Raising a lower bound one Pauli string at a time: the valence electrons of thioformaldehyde with its C–H3 and C–H4 bonds stretched to 2.25 Å

Thioformaldehyde (CH₂S, SMILES C=S), with its C–H3 and C–H4 bonds stretched from 1.08 to 2.25 Å. It lies in the yz plane. Bond lengths in Å: C–S 1.60. We keep 12 electrons in 10 localized RHF/cc-pVDZ orbitals, and freeze the other 12. Filled in the mean field: 1 = σ(C–S), 2 = s(S), 3 = sp(C), 4 = πx(C–S), 5 = σ(H3–C–H4), 6 = πy(C–S). Empty: 7 = πx*(C–S), 8 = πy*(C–S), 9 = σ*(H3–C–H4), 10 = σ*(C–S).

We keep only the states in which each of the orbital pairs (1, 10), (4, 7), (5, 9) and (6, 8) holds one up and one down electron. Orbitals 2 and 3 stay full. Each electron is then a qubit, which is 0 in the first orbital of its pair and 1 in the second. Qubits 1, 2, 3 and 4 are the pairs' up electrons, and 5, 6, 7 and 8 their down electrons. Leaving out states can only raise the energy, so a lower bound for these qubits is not one for the whole active space. In Pauli strings, with rounded coefficients in millihartree and without its constant or any very small terms, H is defined as the average of this sum and its image under the exchange of qubits 1 ↔ 5, 2 ↔ 6, 3 ↔ 7 and 4 ↔ 8:
330 X1 − 927 Z1 + 297 X2 − 402 Z2 − 136 Z3 + 208 X4 − 506 Z4 + 125 X1X2 − 53 X1Z2 − 16 Y1Y2 + 6 Z1X2 − 11 Z1Z2 − 4 X1Z3 + 2 Z1Z3 + 93 X1X4 − 85 X1Z4 − 14 Y1Y4 − 11 Z1Z4 + 120 X1X5 + 12 X1Z5 + 20 Z1Z5 + 174 X1X6 − 78 X1Z6 + 19 Z1X6 + 7 Z1Z6 − 2 X1Z7 + 3 Z1Z7 + 129 X1X8 − 120 X1Z8 + 17 Z1X8 − 3 X2Z3 + 2 Z2Z3 + 112 X2X4 − 104 X2Z4 − 2 Y2Y4 − 48 Z2X4 + 47 Z2Z4 + 109 X2X6 − 91 X2Z6 + 25 Z2Z6 − 5 X2Z7 + 5 Z2Z7 + 130 X2X8 − 119 X2Z8 − 53 Z2X8 + 56 Z2Z8 − 11 Z3X4 + 8 Z3Z4 + 145 X3X7 + 5 Z3Z7 − 3 Z3X8 + 7 Z3Z8 + 63 X4X8 − 112 X4Z8 + 57 Z4Z8

E₀ is the lowest eigenvalue of this H. Its energy is linear in the moments, the expectation values of Pauli strings. As H is real, we can take the state to be real, so that strings with an odd number of Y's have moment zero. We also average the state over the exchange, so that a string and its image have the same moment. Minimizing ⟨H⟩ over all values of the moments that meet a chosen set of necessary conditions is a semidefinite program, and gives a lower bound (the moment or sum-of-squares hierarchy, or bootstrap).

The conditions that we impose are:
- Box bounds: every moment is within ±1.
- The square O†O has ⟨O†O⟩ ≥ 0 for every real combination O of the operators in a chosen basis, so that their moment matrix ⟨A†B⟩ is positive semidefinite. The basis can hold 1 and any string on one or two qubits, times i if it has an odd number of Y's. Products follow from X² = Y² = Z² = 1, XY = iZ, YZ = iX and ZX = iY. A moment enters the program when it first appears in H or in a condition, so a larger basis can bring new unknowns. So we test a candidate on the known part of its matrix, leaving out the operators whose products with it are new moments.

This H is small enough to diagonalize, so we do that first. To make a trial state, we take the main kets of the exact lowest state, and optimize and round their amplitudes. This trial state, which we don't normalize, gives an upper bound. Its kets give the qubits in order, with Z = 1 on 0 and Z = −1 on 1.
ψ = 100|00000000⟩ − 49|00100010⟩ − 15|01000100⟩ − 7|00010100⟩ + 7|01100110⟩ − 7|01000001⟩ − 7|00010001⟩ + 5|00010000⟩ − 5|01010000⟩ − 5|10001000⟩ − 5|01001000⟩ − 5|10000100⟩ + 5|00000001⟩ − 5|00000101⟩ + 4|01000000⟩ − 4|00011000⟩ + 4|00000100⟩ − 4|10000001⟩ − 3|11000000⟩ − 3|00001100⟩ + 3|10101010⟩ + 3|01101010⟩ + 3|10100110⟩ + 3|00110110⟩ + 3|01100011⟩ + 3|00110011⟩ − 2|10010000⟩ + 2|01010100⟩ − 2|01100010⟩ − 2|00110010⟩ + 2|01110010⟩ + 2|00111010⟩ − 2|00100110⟩ + 2|01010001⟩ − 2|00001001⟩ + 2|01000101⟩ + 2|00010101⟩ − 2|00100011⟩ + 2|10100011⟩ + 2|00100111⟩ − |10000000⟩ − |00001000⟩ + |11000100⟩ + |01001100⟩ + |11001100⟩ + |01011100⟩ + |11100010⟩ + |10110010⟩ + |00101110⟩ + |11000101⟩ + |00101011⟩
Its energy is U ≈ −1883.573, and its correlation energy, counted from its first ket, is 135. By the gap we mean U minus the lower bound, and by a gain or loss a rise or fall of the lower bound. We also use E₀ to judge our progress and decide when to stop.

We start with these operators in the basis:
Basis: 1, X1, Z1, X2, Z2, X3, Z3, X4, Z4, X5, Z5, X6, Z6, X7, Z7, X8, Z8
The bound is then −2354.

At each step we look for single operators or small groups that would rule out the current minimizer, and shortlist them, mainly by cheap estimates that use ψ. We try each candidate by solving again, and keep the one that raises the bound most per operator. Those that we show or work through are picked afterwards: the winner, and a sample that favours large gains and violations. Choices are made before rounding, and ties or very near ties are broken arbitrarily. Gains, losses and computed bounds follow from the rounded gaps, so a very small gain or loss shows as zero. Moments, matrix entries, weights and other diagnostics are each rounded from unrounded values, so they can disagree in the last digits, or show as zero when small. Numbers are computed in floating point unless they are called proved. Proved bounds are rounded outwards, and the windows between them come from the printed numbers, as do percentages. By the minimizer we mean the optimal moments, taken near their analytic centre if they aren't unique.

The dual solution is a certificate: it writes ⟨H⟩ as the bound plus nonnegative terms, such as weighted squares. A term's slack is its value in ψ, so the slacks add up to the gap and show where the bound, or ψ, falls short. In a tight certificate, an operator's square can therefore have a large weight only if the operator nearly annihilates ψ. A certificate's split into squares isn't unique, so squares that we quote in different places can come from different splits. If a square averages to −v at the minimizer, forcing it up to zero should raise the bound by about kv²/2, where k is its stiffness. A new operator often gains more than that, since it allows other squares too. One extra solve gives the stiffness of every square: 1/k = gᵀ(∇²Φ)⁻¹g, where g is the gradient of that average with respect to the independent moments, and Φ = −μ Σ log det is the interior-point solver's barrier, summed over the blocks and scalar inequalities, at the central path's point with μ = gap/200. These estimates can be a poor guide, so we leave them out of a step's table, or its set of worked examples, if that has an estimate far above the gap.

Step 1. The gap is 470. We try 29 candidates, and show 8.
Terms with most slack, taking at most one from each block: the square of X1 + X5 + 0.81 X2 + 1.4 + … with weight 61 has 161.
(a) The minimizer has ⟨X1X2⟩ = 0.98 (−0.03 in ψ; coefficient 125 in ⟨H⟩, counting every term with this moment), ⟨Y1Y2⟩ = 1 (0.08 in ψ; coefficient −16 in ⟨H⟩), ⟨Z1⟩ = 1.00 and ⟨Z2⟩ = 0.99. For O = X1 + iY1 − X2 − iY2,
⟨O†O⟩ = 4 − 2⟨Z1⟩ − 2⟨X1X2⟩ − 2⟨Y1Y2⟩ − 2⟨Z2⟩ = 4.00 − 2.00 − 1.96 − 2.00 − 1.98 = −3.94, against 0.06 in ψ.
Adding iY1 and iY2 would give the enlarged matrix the lowest eigenvalue −1.0, whose eigenvector's square has stiffness 380, which suggests a gain of 190. They gain 310, and separately they gain 201 and 127.
(b) The minimizer has ⟨X1X6⟩ = −1.00 (−0.08 in ψ; coefficient 174 in ⟨H⟩). For O = X1 + 0.7 iY1 + 0.7 X6,
⟨O†O⟩ = 1.98 − 1.4⟨Z1⟩ + 1.4⟨X1X6⟩ = 1.98 − 1.40 − 1.40 = −0.82, against 0.49 in ψ.
Adding iY1 would give eigenvalue −0.55 and stiffness 1600, so we expect 242. It gains 201.
Gains from other candidates: iY1Z2 → 140; iY1X5 → 90; iY1Z8 → 115; iX2Y4 → 44; iY5Z6 → 140; iZ6Y8 → 78.
We keep iY1. To see why iY1 and X1 go together, note that iY1|00000000⟩ = −X1|00000000⟩. So this ket of ψ is annihilated by iY1 + X1. Its square averages to 0.032 in ψ, against 1.0 for iY1 alone. The new certificate has iY1 in the square of X1 + 0.99 iY1 + 0.22 Z1 + 0.19 X6 + …, with weight 413, and its cross terms with iY1 supply 176 of the coefficient 330 of ⟨X1⟩ in ⟨H⟩.

Step 2. The gap is 268.8. We try 30 candidates, and show 11.
(a) The minimizer has ⟨Y1Y2⟩ = 1 (0.08 in ψ; coefficient −16 in ⟨H⟩), ⟨Z1⟩ = 0.98, ⟨Z2⟩ = 1.00 and ⟨X1X2⟩ = 0.13. For O = iY1 − iY2 − 0.7 X2 + 0.6 X1,
⟨O†O⟩ = 2.85 − 2⟨Y1Y2⟩ − 1.2⟨Z1⟩ − 1.4⟨Z2⟩ − 0.84⟨X1X2⟩ = 2.85 − 2.00 − 1.18 − 1.40 − 0.11 = −1.84, against 0.23 in ψ.
Adding iY2 would give eigenvalue −0.80 and stiffness 540, so we expect 173. It gains 109.3.
(b) The minimizer has ⟨Z3⟩ = 1.00 (0.62 in ψ) and ⟨X3X7⟩ = −1 (−0.79 in ψ; coefficient 145 in ⟨H⟩). For O = X7 + 0.7 X3 + 0.7 iY7,
⟨O†O⟩ = 1.98 + 1.4⟨X3X7⟩ − 1.4⟨Z3⟩ = 1.98 − 1.40 − 1.40 = −0.82, against 0.017 in ψ.
Adding iY7 would bring in the new moment ⟨Y1Y7⟩, and give eigenvalue −0.41 and stiffness 1600, so we expect 134. It gains 62.9.
Gains from other candidates: iY4 → 89.1; iX2Y4 → 24.8; iZ2Y4 → 59.6; X2Z6 → 51.9; X3X7 → 73.6; X3Z7 → 62.9; Z3X7 → 62.9; iY6Z8 → 68.7; iZ6Y8 → 59.6.
We keep iY2. Note that iY2|00000000⟩ = −X2|00000000⟩. So this ket of ψ is annihilated by iY2 + X2. Its square averages to 0.13 in ψ, against 1.0 for iY2 alone. The new certificate has iY2 in the square of X2 + 0.86 iY2 + 0.39 X6 + 0.94 + …, with weight 119.

Step 3. The gap is 159.5. We try 30 candidates, and show 10.
Terms with most slack: the square of X8 + 0.86 X4 + 0.76 X2 + 1.27 + … with weight 35 has 47; 72(1 + ⟨X3X7⟩) has 15; 14(1 − ⟨Y1Y4⟩) has 13.
(a) The minimizer has ⟨Y1Y4⟩ = 1 (0.06 in ψ; coefficient −14 in ⟨H⟩), ⟨Y2Y4⟩ = 1 (0.13 in ψ; coefficient −2 in ⟨H⟩), ⟨Z4⟩ = 0.96 and ⟨Y1Y2⟩ = 0.10. For O = iY4 − 0.6 iY1 − 0.6 iY2 + 0.6 X4,
⟨O†O⟩ = 2.08 − 1.2⟨Y1Y4⟩ − 1.2⟨Y2Y4⟩ − 1.2⟨Z4⟩ + 0.72⟨Y1Y2⟩ = 2.08 − 1.20 − 1.20 − 1.15 + 0.07 = −1.40, against 0.76 in ψ.
Adding iY4 gains 68.7.
(b) The minimizer has ⟨Z3⟩ = 1.00 (0.62 in ψ) and ⟨X3X7⟩ = −1 (−0.79 in ψ; coefficient 145 in ⟨H⟩). For O = Z3 − X3X7 − 1.4,
⟨O†O⟩ = 3.96 − 2.8⟨Z3⟩ + 2.8⟨X3X7⟩ = 3.96 − 2.80 − 2.80 = −1.64, against 0.03 in ψ.
Adding X3X7 would bring in 6 new moments. It gains 73.6.
Gains from other candidates: iY7 → 62.0; iZ1Y4 → 54.8; iZ1Y5 and iZ1Y8 → 50.7; iX3Y7 → 67.9; X3Z7 → 62.0; iY3Z8 → 46.9; X4Z8 → 37.5; Z4X8 → 37.5.
We keep X3X7.

Step 4. The gap is 85.9. We try 30 candidates, and show 10.
Terms with most slack: the square of X8 + 0.86 X4 + 0.77 X2 + 1.44 + … with weight 36 has 47; 14(1 − ⟨Y1Y4⟩) has 13.
(a) The minimizer has ⟨Y1Y4⟩ = 1 (0.06 in ψ; coefficient −14 in ⟨H⟩), ⟨X1X4⟩ = 0.07 and ⟨Z1Z4⟩ = 0.93. For O = iZ5Y8 − 0.7 X5 + 0.7 X8,
⟨O†O⟩ = 1.98 − 1.4⟨Y1Y4⟩ − 1.4⟨Z1Z4⟩ − 0.98⟨X1X4⟩ = 1.98 − 1.40 − 1.30 − 0.07 = −0.79, against 0.59 in ψ.
Adding iZ5Y8 would bring in the new moments ⟨Z1Y4Y5⟩ and ⟨Z1Y4Y6⟩. It gains 54.0.
(b) The minimizer has ⟨Y2Y4⟩ = 1 (0.13 in ψ; coefficient −2 in ⟨H⟩), ⟨Z4⟩ = 0.97 and ⟨Y1Y2⟩ = 0.10. For O = iY4 − 0.6 iY1 − 0.6 iY2 + 0.6 X4,
⟨O†O⟩ = 2.08 − 1.2⟨Y1Y4⟩ − 1.2⟨Y2Y4⟩ − 1.2⟨Z4⟩ + 0.72⟨Y1Y2⟩ = 2.08 − 1.20 − 1.20 − 1.16 + 0.07 = −1.41, against 0.76 in ψ.
Adding iY4 gains 68.3.
Gains from other candidates: X1Z4 and Z1X4 → 15.3; iY1X4 → 14.3; iZ1Y4 → 54.7; iX3Y7 → 0.7; iX4Y8 → 31.6; X5Z8 and Z5X8 → 15.3; iY5X8 → 14.0; iY6X8 → 2.5.
We keep iY4. Note that iY4|00000000⟩ = −X4|00000000⟩. So this ket of ψ is annihilated by iY4 + X4. Its square averages to 0.064 in ψ, against 1.0 for iY4 alone. The new certificate has iY4 in the square of X4 + 0.97 iY4 − 0.37 Z4 + 0.71 + …, with weight 99.

Step 5. The gap is 17.59. We try 29 candidates, and show 12.
Terms with most slack: the square of X1 + 0.87 iY1 + 0.79 X2 + 1.39 + … with weight 113 has 8.4.
(a) The minimizer has ⟨Z2Z6⟩ = 0.61 (0.95 in ψ), ⟨X2X6⟩ = −0.36 (−0.26 in ψ; coefficient 109 in ⟨H⟩) and ⟨Z2⟩ = 0.895. For O = Z2 + Z6 − 0.6 X2X6 − 1.9,
⟨O†O⟩ = 5.97 + 2⟨Z2Z6⟩ − 7.6⟨Z2⟩ + 2.28⟨X2X6⟩ = 5.97 + 1.22 − 6.80 − 0.82 = −0.43, against 0.20 in ψ.
Adding X2X6 would bring in 7 new moments, and give eigenvalue −0.074 and stiffness 1300, so we expect 3.6. It gains 3.09.
(b) The minimizer has ⟨Z2Z4⟩ = 0.991 (0.91 in ψ). For O = Z6 − 0.9 Z8 + 0.3 iX2Y6,
⟨O†O⟩ = 1.9 − 1.8⟨Z2Z4⟩ + 0.6⟨X2X6⟩ = 1.900 − 1.784 − 0.216 = −0.100, against 0.10 in ψ.
Adding iX2Y6 would bring in the new moments ⟨Y2Y6⟩, ⟨Y1X2Y6⟩ and ⟨X2Y4Y6⟩, and give eigenvalue −0.073 and stiffness 680, so we expect 1.8. It gains 1.15.
Gains from other candidates: X1Z2 and iY1Z2 → 2.02; iZ1Y2 → 1.94; Z1Z6 → 1.87; iX2Y4 and iY2X4 → 3.05; X2Z6 → 2.92; iY2X6 → 1.12; Z2Z6 → 2.24; Z2Z8 → 1.73; X4Z6 and iY4Z6 → 1.82; Z4Z6 → 1.73.
We keep X2X6.

Step 6. The gap is 14.50. We try 30 candidates, and show 9.
(a) The minimizer has ⟨X2Z3X6⟩ = −0.93 (−0.16 in ψ; coefficient 0 in ⟨H⟩) and ⟨X3X7⟩ = −0.80. For O = Z7 + 0.8 X2X6 + 0.6 iX3Y7,
⟨O†O⟩ = 2 + 1.6⟨X2Z3X6⟩ + 1.2⟨X3X7⟩ = 2.00 − 1.49 − 0.96 = −0.45, against 0.80 in ψ.
Adding iX3Y7 would bring in 4 new moments, and give eigenvalue −0.42 and stiffness 1.3, so we expect 0.11. It gains 0.56.
(b) The minimizer has ⟨Z2Z8⟩ = 0.74 (0.92 in ψ), ⟨Z2⟩ = 0.91 and ⟨Z4⟩ = 0.94. For O = Z4 + Z6 − Z4Z6 − 1,
⟨O†O⟩ = 4 + 4⟨Z2Z8⟩ − 4⟨Z2⟩ − 4⟨Z4⟩ = 4.00 + 2.96 − 3.64 − 3.76 = −0.44, against 0.081 in ψ.
Adding Z4Z6 would bring in 13 new moments, and give eigenvalue −0.11 and stiffness 540, so we expect 3.3. It gains 1.39.
Gains from other candidates: Z1Z8 → 1.18; X2Z3 and iY2Z3 → 0.23; X2Z5 → 0.81; iX2Y6 → 0.87; X2Z8 → 1.24; Z4Z5 → 1.18; Z4Z8 → 1.04.
We keep Z4Z6. Note that Z4Z6|00000000⟩ = Z6|00000000⟩. So this ket of ψ is annihilated by Z4Z6 − Z6. Its square averages to 0.064 in ψ, against 1.0 for Z4Z6 alone. The new certificate has Z4Z6 in the square of Z6 + 0.96 Z4 − 0.95 Z4Z6 − 1 + …, with weight 4.2.

Step 7. The gap is 13.11. We try 29 candidates, and show 11.
(a) The minimizer has ⟨X2Z3X6⟩ = −0.93 (−0.16 in ψ; coefficient 0 in ⟨H⟩) and ⟨Z2⟩ = 0.92. For O = Z3 + 0.7 X2X6 − 0.7 Z3Z6,
⟨O†O⟩ = 1.98 + 1.4⟨X2Z3X6⟩ − 1.4⟨Z2⟩ = 1.98 − 1.30 − 1.29 = −0.61, against 0.45 in ψ.
Adding Z3Z6 would bring in 11 new moments, and give eigenvalue −0.43 and stiffness 2.7, so we expect 0.25. It gains 0.44.
(b) The minimizer has ⟨Z4Z8⟩ = 0.77 (0.96 in ψ) and ⟨Z4⟩ = 0.940. For O = Z4 + Z8 − Z4Z8 − 1,
⟨O†O⟩ = 4 + 4⟨Z4Z8⟩ − 8⟨Z4⟩ = 4.00 + 3.08 − 7.52 = −0.44, against 0.080 in ψ.
Adding Z4Z8 would bring in 7 new moments, and give eigenvalue −0.16 and stiffness 220, so we expect 2.8. It gains 1.39.
Gains from other candidates: X1Z2 and iY1Z2 → 0.67; X1Z2 and Z1X2 → 0.54; X1Z5 → 0.52; X1Z5 and iY1Z5 → 0.97; X2Z3, X2Z7 and iZ5Y6 → 0.62; Z2Z3 → 0.39; iY3X7 → 0.78; X4X8 → 0.79; iZ5Y6 → 0.40.
We keep Z4Z8.

Step 8. The gap is 11.72. We try 30 candidates, and show 10.
Terms with most slack: the square of X1 + 0.9 iY1 + 0.69 X4 + 1.05 + … with weight 155 has 5.8.
The off-diagonal moments that lower the minimizer's energy most, relative to ψ, are ⟨X2X8⟩ = −0.15 (−0.10 in ψ; coefficient 130 in ⟨H⟩), ⟨X1⟩ = −0.045 (−0.028 in ψ; coefficient 330 in ⟨H⟩), ⟨X2⟩ = 0.031 (0.048 in ψ; coefficient 297 in ⟨H⟩) and ⟨X4X8⟩ = −0.18 (−0.11 in ψ; coefficient 63 in ⟨H⟩).
add | lowest eigenvector of the enlarged matrix | eigenvalue −v | eigenvector's square in ψ | k | kv²/2 | gain
X1Z5, iY1Z5 | 0.5 X1 + 0.5 iY1 − 0.5 X1Z5 − 0.5 iY1Z5 + … | −0.042 | 0.011 | 3000 | 2.6 | 0.87
iY1Z5 | 0.7 iY1 + 0.5 X1 − 0.3 iY1Z5 + 0.3 Z5 + … | −0.0052 | 0.014 | 30000 | 0.41 | 0.29
Z1Z5 | 0.5 Z1 + 0.5 Z5 − 0.5 Z1Z5 − 0.5 + … | −0.042 | 0.011 | 3000 | 2.6 | 0.72
X2Z5 | 0.8 X2 − 0.4 X2Z5 + 0.4 iY2 + 0.1 X6 + … | −0.010 | 0.012 | 10000 | 0.50 | 0.25
Z2Z5 | 0.5 Z5 + 0.5 Z2 − 0.5 Z2Z5 − 0.4 + … | −0.057 | 0.013 | 550 | 0.89 | 0.52
Z3X4, iZ3Y4, iY4Z6 | 0.5 X4 − 0.5 Z3X4 − 0.5 iZ3Y4 + 0.4 iY4 + … | −0.16 | 0.015 | 89 | 1.1 | 0.62
iX3Y7 | 0.5 X3X7 + 0.5 iX3Y7 + 0.4 Z7 + 0.4 Z4Z8 + … | −0.25 | 0.076 | 57 | 1.8 | 1.48
iY3X7 | 0.5 X3X7 + 0.5 iY3X7 + 0.4 Z3 + 0.4 Z4Z8 + … | −0.25 | 0.077 | 56 | 1.8 | 1.48
X4Z7, iY4Z7 | 0.5 X4 − 0.5 X4Z7 + 0.5 iY4 − 0.5 iY4Z7 + … | −0.13 | 0.009 | 100 | 0.85 | 0.56
Z4Z7 | 0.5 Z4Z7 − 0.5 Z7 − 0.3 Z4Z6 − 0.3 Z4 + … | −0.23 | 0.022 | 33 | 0.87 | 0.68
We keep iX3Y7. The new certificate has iX3Y7 in the square of iX3Y7 + 0.95 Z7 + 0.41 X3X7 − 0.37 + …, with weight 60, and its cross terms with iX3Y7 supply 114 of the coefficient 145 of ⟨X3X7⟩ in ⟨H⟩.

Step 9. The gap is 10.24. We try 30 candidates, and show 6.
add | eigenvector | −v | in ψ | k | kv²/2 | gain
Z1Z5 | 0.5 Z1 + 0.5 Z5 − 0.5 Z1Z5 − 0.5 + … | −0.044 | 0.011 | 4100 | 4.0 | 1.05
X2Z4 | 0.5 X2 − 0.4 iY4 − 0.4 X4 − 0.3 X2Z4 + … | −0.0085 | 0.013 | 7800 | 0.28 | 0.39
Z2Z4 | 0.6 Z2Z4 − 0.4 Z4 − 0.4 Z2 − 0.4 Z4Z8 + … | −0.079 | 0.022 | 110 | 0.34 | 0.35
iZ5Y6 | 0.7 X6 + 0.6 iZ5Y6 + 0.2 X2 + 0.1 X4 + … | −0.027 | 0.022 | 860 | 0.31 | 0.29
X6Z8 | 0.6 X2 + 0.5 iY2 + 0.4 X6Z8 − 0.2 Z4 + … | −0.025 | 0.016 | 610 | 0.19 | 0.24
Z6Z8 | 0.6 Z6Z8 − 0.4 Z8 − 0.4 Z6 + 0.4 Z4 + … | −0.083 | 0.022 | 89 | 0.31 | 0.28
We keep Z1Z5.

Step 10. The gap is 9.19. We try 29 candidates, and show 7.
add | eigenvector | −v | in ψ | k | kv²/2 | gain
Z1Z6 | 0.6 Z1Z6 − 0.4 Z1Z5 − 0.4 Z1 − 0.3 Z6 + … | −0.11 | 0.030 | 41 | 0.25 | 0.29
iY2Z4 | 0.7 iY2 + 0.5 X2 − 0.3 iY2Z4 + 0.2 X6 + … | −0.020 | 0.011 | 2200 | 0.44 | 0.76
iZ2Y4 | 0.7 iY4 + 0.5 X4 − 0.3 iZ2Y4 − 0.2 Z8 + … | −0.018 | 0.017 | 2200 | 0.36 | 0.82
Z2Z4 | 0.6 Z2Z4 − 0.4 Z2 − 0.4 Z4 − 0.4 Z4Z8 + … | −0.088 | 0.023 | 130 | 0.50 | 0.45
iX2Y6 | 0.6 X2X6 + 0.5 iX2Y6 + 0.4 Z1Z5 − 0.3 + … | −0.11 | 0.028 | 20 | 0.12 | 0.80
Z2Z6 | 0.5 Z6 − 0.4 Z2Z6 + 0.4 Z2 − 0.5 + … | −0.025 | 0.035 | 830 | 0.26 | 0.41
Z6Z8 | 0.6 Z6Z8 − 0.4 Z8 − 0.4 Z6 + 0.4 Z4 + … | −0.093 | 0.023 | 96 | 0.42 | 0.35
We keep iZ2Y4.

Step 11. The gap is 8.37. We try 30 candidates, and show 8.
Terms with most slack: the square of X1 + 0.9 iY1 + 0.67 X4 + 0.87 + … with weight 174 has 4.7.
Off the diagonal, the energy is lowered most by ⟨X2X8⟩ = −0.15 (−0.10 in ψ; coefficient 130 in ⟨H⟩), ⟨X1⟩ = −0.045 (−0.028 in ψ; coefficient 330 in ⟨H⟩), ⟨X2⟩ = 0.033 (0.048 in ψ; coefficient 297 in ⟨H⟩) and ⟨X4X8⟩ = −0.17 (−0.11 in ψ; coefficient 63 in ⟨H⟩).
add | eigenvector | −v | in ψ | k | kv²/2 | gain
Z1Z6 | 0.5 Z1Z6 − 0.4 Z1 − 0.4 Z6 − 0.3 Z1Z5 + … | −0.071 | 0.028 | 95 | 0.24 | 0.28
X1Z8, iY1Z8 | 0.5 X1Z8 − 0.5 X1 + 0.5 iY1Z8 − 0.5 iY1 + … | −0.041 | 0.0062 | 300 | 0.25 | 0.07
iX2Y4 | 0.7 Z2 − 0.4 Z1 + 0.3 Z6 + 0.09 iX2Y4 + … | −0.0081 | 0.030 | 6400 | 0.21 | 0.33
X2Z6 | 0.6 X2 + 0.4 iY2 − 0.3 X2Z6 + 0.4 + … | −0.0074 | 0.013 | 13000 | 0.36 | 0.34
X4Z5, iY4Z5 | 0.5 X4 − 0.5 X4Z5 − 0.5 iY4Z5 + 0.5 iY4 + … | −0.040 | 0.0063 | 340 | 0.27 | 0.08
Z4Z5 | 0.6 Z4Z5 − 0.4 Z5 − 0.3 Z1Z5 − 0.3 Z4 + … | −0.072 | 0.020 | 74 | 0.19 | 0.06
iZ4Y6 | 0.7 Z6 − 0.5 Z4Z6 − 0.3 X6 − 0.3 iZ4Y6 + … | −0.012 | 0.023 | 2800 | 0.20 | 0.28
Z5Z8 | 0.6 Z5Z8 − 0.4 Z8 − 0.4 Z1Z5 − 0.3 Z5 + … | −0.031 | 0.0078 | 100 | 0.05 | 0.03
We keep X2Z6. Note that X2Z6|00000000⟩ = X2|00000000⟩. So this ket of ψ is annihilated by X2Z6 − X2. Its square averages to 0.13 in ψ, against 1.0 for X2Z6 alone. The new certificate has X2Z6 in the square of X2 + 0.56 iY2 − 0.46 X2Z6 + 0.62 + …, with weight 26, and its cross terms with X2Z6 supply −15 of the coefficient −91 of ⟨X2Z6⟩ in ⟨H⟩.

Step 12. The gap is 8.03. We try 29 candidates, and show 8.
add | eigenvector | −v | in ψ | k | kv²/2 | gain
iY6 | 0.6 X2Z6 + 0.5 iY6 + 0.4 X6 − 0.3 X2 + … | −0.029 | 0.036 | 1400 | 0.59 | 0.82
X1X6, X4X6, iY4X6 | 0.6 X4X6 + 0.5 Z2 + 0.5 iY4X6 − 0.4 + … | −0.090 | 0.036 | 86 | 0.35 | 1.01
Z1Z6 | 0.5 Z1Z6 − 0.4 Z1 − 0.4 Z6 − 0.3 Z1Z5 + … | −0.076 | 0.027 | 72 | 0.21 | 0.22
Z2X4, X4X6, iY4X6 | 0.5 X4X6 + 0.5 Z2 + 0.5 iY4X6 + 0.3 Z2X4 + … | −0.11 | 0.028 | 67 | 0.41 | 0.74
Z2X6 | 0.5 Z2X6 + 0.5 X4 − 0.3 X6 + 0.3 X1 + … | −0.14 | 0.024 | 140 | 1.4 | 0.87
iX4Y6 | 0.7 Z6 − 0.4 Z5 + 0.3 Z1 + 0.1 iX4Y6 + … | −0.0090 | 0.025 | 4100 | 0.17 | 0.18
iZ5Y8 | 0.6 X2Z6 + 0.5 X8 + 0.5 iZ5Y8 − 0.4 X2 + … | −0.078 | 0.035 | 82 | 0.25 | 0.21
Z6X8 | 0.6 X2 + 0.5 Z6X8 − 0.4 X2Z6 − 0.4 X8 + … | −0.16 | 0.022 | 27 | 0.35 | 0.33
We keep Z2X6.

Step 13. The gap is 7.16. We try 29 candidates, and show 8.
add | eigenvector | −v | in ψ | k | kv²/2 | gain
iZ2Y6 | 0.6 iY2 + 0.5 Z2X6 + 0.4 iZ2Y6 + 0.4 X2 + … | −0.041 | 0.0076 | 600 | 0.50 | 0.40
iY6 | 0.5 iY6 + 0.5 iY2 + 0.3 X2Z6 + 0.3 Z2X6 + … | −0.054 | 0.013 | 260 | 0.38 | 0.40
X1Z6 | 0.6 X1 + 0.4 iY1 − 0.4 X2 − 0.2 X1Z6 + … | −0.0083 | 0.012 | 2500 | 0.09 | 0.07
Z1Z6 | 0.5 Z1Z6 − 0.4 Z6 − 0.4 Z1 − 0.3 Z1Z5 + … | −0.079 | 0.027 | 62 | 0.19 | 0.12
iY2Z5 | 0.8 iY2 + 0.5 X2 − 0.3 iY2Z5 + 0.1 Z1Z5 + … | −0.010 | 0.015 | 2100 | 0.11 | 0.08
Z2Z5 | 0.5 Z2Z5 − 0.5 Z2 − 0.4 Z5 − 0.3 Z1Z5 + … | −0.071 | 0.022 | 78 | 0.20 | 0.12
iY2Z6 | 0.6 X4 − 0.5 iY2Z6 + 0.5 iY4 − 0.3 X2Z6 + … | −0.044 | 0.0062 | 83 | 0.08 | 0.17
Z4X6 | 0.5 Z4X6 + 0.4 X2 − 0.4 X2Z6 − 0.4 Z4Z6 + … | −0.030 | 0.029 | 430 | 0.19 | 0.25
We keep iZ2Y6.

Step 14. The gap is 6.76. We try 29 candidates, and show 9.
add | eigenvector | −v | in ψ | k | kv²/2 | gain
iY6 | 0.5 X6 + 0.5 iY6 + 0.4 iY4 + 0.3 X4 + … | −0.012 | 0.0058 | 470 | 0.03 | 0.25
Z1X2 | 0.5 X2 − 0.4 Z1X2 − 0.3 Z5 − 0.4 + … | −0.015 | 0.028 | 430 | 0.05 | 0.04
Z1Z6 | 0.5 Z1Z6 − 0.4 Z6 − 0.4 Z1 − 0.3 Z1Z5 + … | −0.065 | 0.027 | 67 | 0.14 | 0.08
Z2Z5 | 0.5 Z2 − 0.5 Z2Z5 + 0.4 Z5 + 0.3 Z1Z5 + … | −0.059 | 0.021 | 90 | 0.16 | 0.10
iY2Z6 | 0.6 iY2Z6 − 0.5 X4 − 0.5 iY4 + 0.4 X2Z6 + … | −0.038 | 0.0045 | 160 | 0.12 | 0.23
iX4Y6 | 0.6 Z4 + 0.5 Z6 − 0.5 Z4Z6 + 0.2 iX4Y6 + … | −0.028 | 0.0063 | 1100 | 0.43 | 0.60
iY4X6 | 0.6 Z6 + 0.5 Z4 − 0.5 Z4Z6 + 0.2 iY4X6 + … | −0.029 | 0.0063 | 1100 | 0.46 | 0.55
iY4Z6 | 0.5 X2 − 0.4 iY4Z6 + 0.4 iY2 + 0.3 Z2X6 + … | −0.026 | 0.011 | 280 | 0.09 | 0.54
Z4X8 | 0.5 Z4Z8 − 0.5 Z8 − 0.4 Z4X8 + 0.3 X8 + … | −0.010 | 0.017 | 980 | 0.05 | 0.17
We keep iX4Y6.

Step 15. The gap is 6.16. We try 30 candidates, and show 7.
Terms with most slack: the square of X1 + 0.91 iY1 + 0.62 X4 + 0.79 + … with weight 201 has 4.0.
Off the diagonal, the energy is lowered most by ⟨X1⟩ = −0.046 (−0.028 in ψ; coefficient 330 in ⟨H⟩), ⟨X4X8⟩ = −0.17 (−0.11 in ψ; coefficient 63 in ⟨H⟩) and ⟨X2X8⟩ = −0.118 (−0.098 in ψ; coefficient 130 in ⟨H⟩).
add | eigenvector | −v | in ψ | k | kv²/2 | gain
iY6 | 0.5 iY6 + 0.5 iY4 + 0.4 X6 + 0.4 X4 + … | −0.022 | 0.0055 | 1600 | 0.39 | 0.45
X1Z6, iY1Z6 | 0.5 iY1 − 0.5 iY1Z6 + 0.5 X1 − 0.5 X1Z6 + … | −0.038 | 0.0013 | 160 | 0.12 | 0.09
Z1Z8 | 0.6 Z1Z8 − 0.4 Z8 − 0.4 Z1 − 0.3 Z1Z5 + … | −0.054 | 0.017 | 76 | 0.11 | 0.04
iY2Z6 | 0.5 iY2Z6 − 0.5 X4 − 0.5 iY4 + 0.4 X2Z6 + … | −0.018 | 0.0034 | 390 | 0.06 | 0.22
iY2Z8 | 0.7 Z2X6 + 0.3 iZ2Y6 + 0.3 iY2Z8 − 0.3 Z5 + … | −0.0052 | 0.015 | 860 | 0.01 | 0.04
Z4Z5 | 0.6 Z4Z5 − 0.4 Z5 − 0.4 Z4 − 0.3 Z1Z5 + … | −0.059 | 0.018 | 60 | 0.10 | 0.04
X4Z8 | 0.5 X4 − 0.4 Z8 − 0.3 X4Z8 + 0.4 + … | −0.011 | 0.010 | 4100 | 0.25 | 0.37
We keep iY6.

In tables, O combines the new operators, and perhaps some already in the basis, so that its square has a negative average at the minimizer.

Steps 16 to 21, showing only what we keep:
step | gap | add | O | ⟨O†O⟩ | in ψ | gain
16 | 5.71 | X4Z8 | Z8 + 0.8 Z4 − 0.8 Z4Z8 − 0.6 X4 + 0.6 X4Z8 − 1 | −0.023 | 0.042 | 0.46
17 | 5.25 | iZ1Y6 | iY6 − 0.6 iZ1Y6 + 0.5 X6 + 0.13 X1 + 0.13 X2 + 0.07 X4Z8 | −0.0089 | 0.019 | 0.40
18 | 4.85 | Z4X8 | X1 + 0.9 iY1 + 0.9 Z4X8 − 0.7 X8 | −0.16 | 0.084 | 0.24
19 | 4.61 | iZ4Y8 | (no short one found with round coefficients and a sizeable violation) | – | – | 0.32
20 | 4.29 | iY4X8 | Z8 − 0.9 Z4Z8 + 0.75 Z4 − 0.5 Z5 − 0.4 Z1 + 0.3 iY4X8 | −0.021 | 0.038 | 0.27
21 | 4.02 | iY2X6 | iY2X6 + 0.9 X2X6 + 0.67 Z6 + 0.54 Z4Z8 − 0.4 Z1Z5 − 0.5 | −0.011 | 0.032 | 0.14

With 21 operators added, the bound is −1887.45 and the gap is 3.88. We stop here, because little is left to gain in this way.

The sum-of-squares certificate for the conditions that we chose, rounded to rational numbers and verified in exact arithmetic, proves E₀ ≥ −1887.45. These are some of its main squares:
weight | operator | slack
461 | X1 + 0.96 iY1 + 0.15 X6 + 0.2 + … | 1.79
121 | X4 + 0.95 iY4 − 0.47 Z8 + 0.86 + … | 0.98
74 | X2 + 0.85 iY2 + 0.5 X6 + 0.62 + … | 0.41
62 | iX3Y7 + 0.89 Z7 + 0.48 X3X7 − 0.26 + … | 0.15
24 | iY6 + 0.95 X6 − 0.45 Z6 + 0.75 + … | 0.19
17 | X3X7 − 0.39 Z3 − 0.38 Z7 + 1.39 + … | 0.07

With the trial state, we have proved −1887.45 ≤ E₀ ≤ −1883.57, a window of 3.88, or 2.9% of ψ's correlation energy. Our earlier diagonalization gave E₀ ≈ −1886.49, so the lower bound is off by 0.96 and the upper by 2.92.